Delsarte–Yudin bounds for 8 particles on a circle with the flat-topped repulsion exp(−(r/1.2)⁴)

N = 8 classical particles lie on the unit circle in ℝ², and r is the chord between two. The energy E sums exp(−(r/1.2)⁴) over all 28 pairs, and E₀ is its minimum. Particles may coincide.

Bounds, including those on the energy's second difference in N, are rounded outwards (lower ones down, upper ones up). Gaps and the slack on the trial come from the printed bounds.

Write exp(−(r/1.2)⁴) as f(t), with t = x·y = 1 − r²/2. For a pair at the angle θ put P_k(t) = cos kθ. By the addition theorem, each structure factor S_k = 1 + (1/4) Σ_pairs P_k(t) is a sum of squares. For h = Σ c_k P_k,
E = 32 c₀ − 4 h(1) + Σ_pairs (f − h) + 4 Σ_(k≥1) c_k S_k,
so E₀ ≥ 32 c₀ − 4 h(1) if h ≤ f and c₁, c₂, … ≥ 0. Numerically f = 0.374 + 0.546 P₁ + 0.175 P₂ − 0.0347 P₃ − 0.0514 P₄ − 0.0138 P₅ + 0.00303 P₆ + … The negative P₃ term rules out h = f.

Linear programs find h, and interval arithmetic proves h ≤ f. The dual optimum (uncertified) gives a particle w partners at each contact point t, and its first negative S_k shows the least degree worth trying next.
degree | t (w) with w ≥ 0.01 | f(t) | lower bound | next S_k ≤ −0.002 (k ≤ 30) | seconds
1 | −0.143 (7) | 0.08 | 2.25 | S₂ = −5.7 | 0.03
2 | −1 (1.8), −0.075 (4), 1 (1.1) | 0.0004, 0.108, 1 | 6.2929 | S₅ = −1.2 | 0.02
5 | −0.991 (2), −0.027 (4), 1 (1.1) | 0.0005, 0.131, 1 | 6.32282 | S₆ = −0.52 | 0.04
6 | −1 (2), 0 (4), 1 (1) | 0.0004, 0.145, 1 | 6.3282309 | – | 0.06

The best of 300 descents puts the particles on 4 sites, to within r = 0.02: 4 sites holding 2. Pairs of sites lie at t = −1 (×2), 0 (×4). Its S_k start 0, 0, 0, 8.0, 0, 0. Its verified energy gives 6.3282309 ≤ E₀ ≤ 6.3282310. Random positions average 10.468, so the correlation energy (the amount that the upper bound saves) is 4.140. Relative to the correlation energy, the gap is 99% at degree 1, 0.85% at 2, 0.13% at 5 and under 0.0001% at 6.

A short certificate is exactly
h = 0.322745 + 0.48458 P₁ + 0.17273 P₂ + 0.01519 P₅ + 0.00474 P₆,
with h ≤ f proved on 15 subintervals. It has h(1) = 0.999985 against f(1) = 1, so E₀ ≥ 6.327900. Its slack on the trial is 0.000331. From unrounded values, the S_k supply under 0.1% of that. The table shares out the rest, assigning the trial's pairs to the nearest local minimum of f − h.
t | P₁, P₂, P₅, P₆ | f | h | pairs | share of slack
−1 | −1, 1, −1, 1 | 0.000446 | 0.000445 | 8 | 1.5%
−1×10⁻⁵ | −1×10⁻⁵, −1, −5×10⁻⁵, −1 | 0.145286 | 0.145269 | 16 | 80.4%
1 | 1, 1, 1, 1 | 1.000000 | 0.999985 | 4 | 18.1%

The same h gives E₀ ≥ 0.1613725N² − 0.4999925N for every N.
N | lower | trial's sites × occupancy | upper
6 | 2.809 | 2×2 + 2×1 | 3.111
7 | 4.407 | 3×2 + 1×1 | 4.613
8 | 6.327900 | 4×2 | 6.3282310
9 | 8.571 | 1×3 + 3×2 | 8.832
10 | 11.137 | 2×3 + 2×2 | 11.442
With the best bounds for 8, this puts E₀(9) − 2E₀(8) + E₀(7) between 0.32 and 0.79.

Must particles come close? If all pairs have r ≥ r₀, h ≤ f is only needed there, and degree 30 gives E ≥ 6.33079 for r₀ = 0.02. That exceeds the upper bound, so every ground state has a pair with r < 0.02.